The mixture A₂₀B in a one-dimensional trap, with Gaussian forces

20 bosons A of mass 1 and one particle B of mass 1 move in ℝ, each with p²/2m + ½mx² (ħ = ω = 1). A pair at distance r has V = 0 for AA and V = 0.4 exp(−r²) for AB. E is the ground-state energy.

Bounds, including those on the pairs' levels, are rounded outwards (lower ones down, upper ones up). The gap and percentages come from the printed numbers.

The total mass is 20 + 1 = 21. Post's identity makes H − 1/2 a sum of pair terms ½wp² + ½kr² + V, with k = mm′/21 and w = (m + m′)²/(21mm′). Bazley's projection certifies their levels.
pair | number | k | w | √(wk) | first order | level ≥
AA | 190 | 1/21 | 4/21 | 0.09524 | 0.0476 + 0 | 0.0476
AB | 20 | 1/21 | 4/21 | 0.09524 | 0.0476 + 0.2309 | 0.1859
So E ≥ 0.5 + 190 × 0.0476 + 20 × 0.1859 = 13.2620.

The internal kinetic energy of A₂₀ can be reshared, since any normalized mix of pᵢ − P/N, pⱼ − P′/N′ and two species' relative momentum is conjugate to r, with P and P′ their total momenta. A share s from N bosons of total mass M gives like pairs w = 4s/M, and n unlike pairs √w = Σ√(s(N − 1)²/Mn) + √((M + M′)²/21MM′n). A gives 0.925 (was 20/21) to AA and 0.075 (was 1/21) to AB (40 ms to optimize).
pair | w, rounded down | √(wk) | first order | level ≥
AA | 0.925 × 1/5 ≥ 0.18500 | 0.09386 | 0.0469 + 0 | 0.0469
AB | [√(0.075 × 361/400) + √(21/400)]² ≥ 0.23941 | 0.1068 | 0.0534 + 0.2221 | 0.1937
Now E ≥ 0.5 + 190 × 0.0469 + 20 × 0.1937 = 13.2850.

From above take exp(−½Σar²), with a = 0.048 for AA and 0.01 for AB. A pair has ⟨r²⟩ = (1/2)R and ⟨exp(−r²)⟩ = (1 + R)^(−1/2), where R is its resistance in a network of conductances a. Modes within A have stiffness 20 × 0.048 + 1 × 0.01 = 0.97. Energies are rounded up.
pair | R | (1/4)a(1/m + 1/m′) | (1/4)kR | ⟨V⟩ | all such pairs
AA | 2/0.97 ≈ 2.062 | 0.02400 | 0.02455 | 0 | 9.22450
AB | (19/20)/0.97 + 1/0.2000 ≈ 5.9794 | 0.00500 | 0.07119 | 0.15141 | 4.55200
With the centre of mass, E ≤ 14.2765.

So 13.2850 ≤ E ≤ 14.2765. The gap 0.9915 is 33% of the trial state's Σ|⟨V⟩| = 3.03, and resharing closed 2% of Post's. Gaussians of the unrounded widths overshoot the reshared levels by totals of 0.0154 for AA and 0.7782 for AB, leaving 0.1979 for the trial state's extra kinetic energy and rounding.

Changing only AB gives:
V for AB | A's share to AB | Post | reshared | upper
−0.4 exp(−r²) | 0.22 | 4.910 | 5.398 | 5.475
0.2 exp(−r²) | 0.03 | 12.342 | 12.346 | 12.594
0.8 exp(−r²) | 0.15 | 13.984 | 14.173 | 17.003